A Schur complement for the quantum Fredrickson–Andersen model on an open chain of four sites

The bonds ⟨ij⟩ are 1–2, 2–3, 3–4. Each site is 0 or 1 (excited, at energy δ), and at least one is excited. A site flips with amplitude −g times its number of excited neighbours. Enclose the lowest eigenvalue E₀ for
  (a) g = 2 on sites 1, 4 and 1 elsewhere; δ = 8 on sites 1, 4 and 3 elsewhere
  (b) g = 1; δ = 2 on sites 1, 4 and 8 elsewhere
  (c) g = 1; δ = −4

Bounds, including intermediate ones, are rounded outwards (lower ones down, upper ones up). Percentages come from the rounded numbers as printed.

(a) No off-diagonal element is positive, so by Perron–Frobenius some ground state is nonnegative and has every symmetry. Up to the site permutation (1 4)(2 3), the amplitudes (with their weights) are ψ₁ on 1000 (2), ψ₂ on 0100 (2), ψ₃ on 1100 (2), ψ₄ on 1010 (2), ψ₅ on 1001 (1), ψ₆ on 0110 (1), ψ₇ on 1110 (2), ψ₈ on 1101 (2), ψ₉ on 1111 (1). The weight w counts the configurations that share an amplitude. H is symmetric for the squared norm Σ wψ², and ⟨H⟩ = Σ wψ(Hψ)/Σ wψ². On the amplitudes, H acts as
  (Hψ)₁ = 8ψ₁ − ψ₃
  (Hψ)₂ = 3ψ₂ − 2ψ₃ − ψ₆
  (Hψ)₃ = −ψ₁ − 2ψ₂ + 11ψ₃ − ψ₇
  (Hψ)₄ = 11ψ₄ − 2ψ₇ − 2ψ₈
  (Hψ)₅ = 16ψ₅ − 2ψ₈
  (Hψ)₆ = −2ψ₂ + 6ψ₆ − 4ψ₇
  (Hψ)₇ = −ψ₃ − 2ψ₄ − 2ψ₆ + 14ψ₇ − 2ψ₉
  (Hψ)₈ = −2ψ₄ − ψ₅ + 19ψ₈ − 2ψ₉
  (Hψ)₉ = −4ψ₇ − 4ψ₈ + 22ψ₉

Single out ψ₂, which has the lowest diagonal entry. Call its index a, and write Hₐₖ for the coefficient of ψₖ in (Hψ)ₐ. The block Q of the other amplitudes has no positive off-diagonal element. So for any positive vector u, it exceeds the diagonal matrix of the ratios dₖ = (Qu)ₖ/uₖ by a sum of squares. Eliminating those amplitudes then proves H ≥ E, if E is below every dₖ and Σₖ HₐₖHₖₐ/(dₖ − E) ≤ Hₐₐ − E. With u = (1, …, 1) the ratios are 7, 9, 7, 14, 2, 7, 14, 14, and E = 0.8 passes:
  4/(9 − 0.8) + 2/(2 − 0.8) ≤ 2.1545 ≤ 3 − 0.8 = 2.2.

With u = (1, 3, 1, 1, 8, 2, 1, 1) the ratios are 5, 10, 5, 14, 5, 5/2, 14, 10, and E = 1.86 passes:
  4/(10 − 1.86) + 2/(5 − 1.86) ≤ 1.1284 ≤ 3 − 1.86 = 1.14.

For an upper bound, ψ = (1, 29, 7, 1, 0, 18, 4, 0, 1) has Hψ = (1, 55, 14, 3, 0, 34, 9, −4, 6) and ⟨H⟩ = (2 + 3190 + 196 + 6 + 612 + 72 + 6)/(2 + 1682 + 98 + 2 + 324 + 32 + 1) = 4084/2141 ≤ 1.9076. Second-order perturbation theory, Hₐₐ − Σₖ HₐₖHₖₐ/(Hₖₖ − Hₐₐ), gives 3 − 1/2 − 2/3 ≈ 1.833, provably too low.

Hence 1.86 ≤ E₀ ≤ 1.9076, a gap of 4.4% of the trial energy's depth below the best unsymmetrized configuration (at 3). Numerically (uncertified) E₀ ≈ 1.9059, so the lower bound has 96% of the slack.

(b) Now
  (Hψ)₁ = 2ψ₁ − ψ₃
  (Hψ)₂ = 8ψ₂ − ψ₃ − ψ₆
  (Hψ)₃ = −ψ₁ − ψ₂ + 10ψ₃ − ψ₇
  (Hψ)₄ = 10ψ₄ − 2ψ₇ − ψ₈
  (Hψ)₅ = 4ψ₅ − 2ψ₈
  (Hψ)₆ = −2ψ₂ + 16ψ₆ − 2ψ₇
  (Hψ)₇ = −ψ₃ − 2ψ₄ − ψ₆ + 18ψ₇ − ψ₉
  (Hψ)₈ = −ψ₄ − ψ₅ + 12ψ₈ − 2ψ₉
  (Hψ)₉ = −2ψ₇ − 4ψ₈ + 20ψ₉

Single out ψ₁. With u = (1, …, 1) the ratios are 6, 8, 7, 2, 12, 13, 8, 14, and E = 1.83 passes:
  1/(8 − 1.83) ≤ 0.1621 ≤ 2 − 1.83 = 0.17.

With u = (1, 5, 1, 1, 1, 1, 1, 1) the ratios are 2, 48/5, 7, 2, 12, 9, 8, 14, and E = 1.87 passes:
  1/(48/5 − 1.87) ≤ 0.1294 ≤ 2 − 1.87 = 0.13.

For an upper bound, ψ = (30, 1, 4, 0, 0, 0, 0, 0, 0) has Hψ = (56, 4, 9, 0, 0, −2, −4, 0, 0) and ⟨H⟩ = (3360 + 8 + 72)/(1800 + 2 + 32) = 1720/917 ≤ 1.8757. Second-order perturbation theory gives 2 − 1/8 = 1.875, within the bounds.

Hence 1.87 ≤ E₀ ≤ 1.8757, a gap of 4.6% of the trial energy's depth below the best unsymmetrized configuration (at 2). Numerically E₀ ≈ 1.87328, so the lower bound has 58% of the slack.

(c) Now
  (Hψ)₁ = −4ψ₁ − ψ₃
  (Hψ)₂ = −4ψ₂ − ψ₃ − ψ₆
  (Hψ)₃ = −ψ₁ − ψ₂ − 8ψ₃ − ψ₇
  (Hψ)₄ = −8ψ₄ − 2ψ₇ − ψ₈
  (Hψ)₅ = −8ψ₅ − 2ψ₈
  (Hψ)₆ = −2ψ₂ − 8ψ₆ − 2ψ₇
  (Hψ)₇ = −ψ₃ − 2ψ₄ − ψ₆ − 12ψ₇ − ψ₉
  (Hψ)₈ = −ψ₄ − ψ₅ − 12ψ₈ − 2ψ₉
  (Hψ)₉ = −2ψ₇ − 4ψ₈ − 16ψ₉

Single out ψ₉. With u = (1, …, 1) the ratios are −5, −6, −11, −11, −10, −12, −16, −14, and E = −18.59 passes:
  2/(−16 + 18.59) + 8/(−14 + 18.59) ≤ 2.5152 ≤ −16 + 18.59 = 2.59.

With u = (1, 1, 1, 1, 1, 1, 2, 3) the ratios are −5, −6, −12, −15, −14, −14, −14, −38/3, and E = −18 passes:
  2/(−14 + 18) + 8/(−38/3 + 18) ≤ 2.0000 ≤ −16 + 18 = 2.

For an upper bound, ψ = (0, 0, 1, 2, 2, 1, 5, 9, 25) has Hψ = (−1, −2, −13, −35, −34, −18, −91, −162, −446) and ⟨H⟩ = (−26 − 140 − 68 − 18 − 910 − 2916 − 11150)/(2 + 8 + 4 + 1 + 50 + 162 + 625) = −1269/71 ≤ −17.8732. Second-order perturbation theory gives −16 − 1/2 − 2 = −18.5, provably too low.

Hence −18 ≤ E₀ ≤ −17.8732, a gap of 6.8% of the trial energy's depth below the best unsymmetrized configuration (at −16). Numerically E₀ ≈ −17.8806, so the lower bound has 94% of the slack.